Ground-state bootstrap of a soft mode with three components

On the whole of ℝ³, with ħ = 1, H = ½(p_x² + p_y² + p_z²) + V and
  V = −(x² + y² + z²) + 0.1(x² + y² + z²)² + 0.5(x²y² + x²z² + y²z²) + x².
Bound the ground energy E₀ on both sides.

Bounds, including derived ones, are rounded outwards (lower ones down, upper ones up). Widths and growth factors come from the printed numbers, and keep two significant digits.

Expanded, V = 0.1x⁴ + 0.7x²y² + 0.7x²z² + 0.1y⁴ + 0.7y²z² + 0.1z⁴ − y² − z². The ground state is invariant under z → −z, y → −y, x → −x and (y, z) → (z, y). The partial derivatives of V are
  V_x = 0.4x³ + 1.4xy² + 1.4xz²
  V_y = 1.4x²y + 0.4y³ + 1.4yz² − 2y
  V_z = 1.4x²z + 1.4y²z + 0.4z³ − 2z
Stationarity, ⟨[H, O]⟩ = 0, gives
  O = xp_x: ⟨p_x²⟩ = 0.4⟨x⁴⟩ + 1.4⟨x²y²⟩ + 1.4⟨x²z²⟩
  O = yp_y: ⟨p_y²⟩ = 1.4⟨x²y²⟩ + 0.4⟨y⁴⟩ + 1.4⟨y²z²⟩ − 2⟨y²⟩
So E₀ = ⟨ε⟩, with ε = 0.3x⁴ + 2.1x²y² + 2.1x²z² + 0.3y⁴ + 2.1y²z² + 0.3z⁴ − 2y² − 2z².

Every state has ⟨O†O⟩ ≥ 0, and the ground state also has ⟨O†[H, O]⟩ ≥ 0, as O cannot lower its energy. For O = ∂_x + W, with a polynomial W, these are ⟨P⟩ ≥ 0 and ⟨N⟩ ≥ 0, where
  P = xV_x + W² − W_x, N = ½V_xx − 2WV_x + 0.5|∇W|², and likewise in the other variables.

From below:
  O = ∂_x + 1.4x: P₁ = 0.4x⁴ + 1.4x²y² + 1.4x²z² + 1.96x² − 1.4
  O = ∂_y + 0.2y: P₂ = 1.4x²y² + 0.4y⁴ + 1.4y²z² − 1.96y² − 0.2
  O = ∂_z + 0.2z: P₃ = 1.4x²z² + 1.4y²z² + 0.4z⁴ − 1.96z² − 0.2
  ε − 0.5P₁ − 0.5P₂ − 0.5P₃ = 0.1x⁴ + 0.7x²y² + 0.7x²z² + 0.1y⁴ + 0.7y²z² + 0.1z⁴ − 0.98x² − 1.02y² − 1.02z² + 0.9
This equals −1.8 + 0.509x²y² + 0.509x²z² + 0.501y²z² + vᵀGv, where the positive pivots of G's Gaussian elimination show that it is a sum of squares:
  v = (z², y², x², 1), G = [0.1, 0.0995, 0.0955, −0.51; 0.0995, 0.1, 0.0955, −0.51; 0.0955, 0.0955, 0.1, −0.49; −0.51, −0.51, −0.49, 2.7], pivots ≈ 0.10, 0.0010, 0.0086, 0.092
Hence E₀ ≥ −1.8.

From above:
  O = ∂_x + 1.9x: N₄ = −1.52x⁴ − 5.32x²y² − 5.32x²z² + 0.6x² + 0.7y² + 0.7z² + 1.805
  O = ∂_y + 1.3y: N₅ = −3.64x²y² − 1.04y⁴ − 3.64y²z² + 0.7x² + 5.8y² + 0.7z² − 0.155
  O = ∂_z + 1.3z: N₆ = −3.64x²z² − 3.64y²z² − 1.04z⁴ + 0.7x² + 0.7y² + 5.8z² − 0.155
  −ε − 0.3N₄ − 0.3N₅ − 0.3N₆ = 0.156x⁴ + 0.588x²y² + 0.588x²z² + 0.012y⁴ + 0.084y²z² + 0.012z⁴ − 0.6x² − 0.16y² − 0.16z² − 0.4485
This equals −1.06 + 0.51x²y² + 0.51x²z² + 0.062y²z² + vᵀGv:
  v = (z², y², x², 1), G = [0.012, 0.011, 0.039, −0.08; 0.011, 0.012, 0.039, −0.08; 0.039, 0.039, 0.156, −0.3; −0.08, −0.08, −0.3, 0.6115], pivots ≈ 0.012, 0.0019, 0.024, 0.020
Hence E₀ ≤ 1.06.

Give weight 1 to x, y and z and weight 2 to each momentum. Both conditions, for all O up to a total weight, and stationarity, for products of two such O, form a semidefinite program in the moments. Its least and greatest ⟨H⟩ bound E₀, and its duals are checked exactly. The width between the bounds is relative to the zero-point energy, E₀ − min V ≈ 2.59.

constraints | free moments | lower | upper | width | seconds
⟨V⟩ with position moments only | 6 | −2.5001 | none | — | 0.03
weight 2, without ⟨O†[H, O]⟩ ≥ 0 | 6 | −1.69 | none | — | 0.05
weight 2 (13 operators) | 6 | −1.69 | 1.02 | 1.0 | 0.09
weight 3 (32 operators) | 14 | 0.004 | 0.48 | 0.18 | 0.2
weight 4 (71 operators) | 27 | 0.0864 | 0.26 | 0.067 | 0.5
weight 5 (140 operators) | 49 | 0.088342 | 0.099 | 0.0041 | 1
weight 6 (259 operators) | 81 | 0.0884277 | 0.08862 | 7.4×10⁻⁵ | 6
weight 7 (448 operators) | 131 | 0.08842955 | 0.08843089 | 5.2×10⁻⁷ | 44

Trial states give E₀ ≤ 0.29 (Hartree product) and E₀ ≤ 0.08843048 (24 oscillator states a variable). The bootstrap's upper bound passes the first at weight 4.

With constraints left out at weight 5, each bound's distance from the opposite end of the best interval, [0.08842955, 0.08843048], grows by the factor in brackets:

restriction | lower | upper
momenta appear in no product | −0.03 (×1300) | 0.58 (×47)
no O above weight 2 mixes three variables | 0.08817 (×2.9) | 0.111 (×2.1)
⟨O†[H, O]⟩ ≥ 0 only to weight 4, stationarity kept | 0.0864 (×23) | 0.26 (×16)
no O of weight 5 acts on x | 0.0868 (×18) | 0.155 (×6.3)
no O of weight 5 acts on y or z | 0.0864 (×23) | 0.26 (×16)

The same constraints bound other means. The further columns are uncertified.

mean of | certified at weight 5 | a loose optimum at weight 2, without ⟨O†[H, O]⟩ ≥ 0 | Hartree product state
x² | [0.2917, 0.2930] | 0.3497 | 0.31
y² | [1.1510, 1.1594] | 2.38 | 0.82
x²y² | [0.2836, 0.2851] | 0 within 10⁻⁴ | 0.25
y²z² | [0.6361, 0.6440] | 0 within 10⁻⁴ | 0.67
x⁴ | [0.2645, 0.2672] | 1.787 | 0.28
p_x² | [0.9010, 0.9042] | 0.71 | 0.82

The loose optimum has ⟨x⁴⟩/⟨x²⟩² = 14.61, while the true ratio is in [3.080, 3.141]. The variance of x is at least 0.291, so the dipole sum rule makes its polarizability at least 4 × 0.291² ≥ 0.338. The harmonic approximation min V + ½Σω, with min V ≈ −2.5 and ω ≈ 2, 2.24, 2.65, gives 0.945, which is provably too high.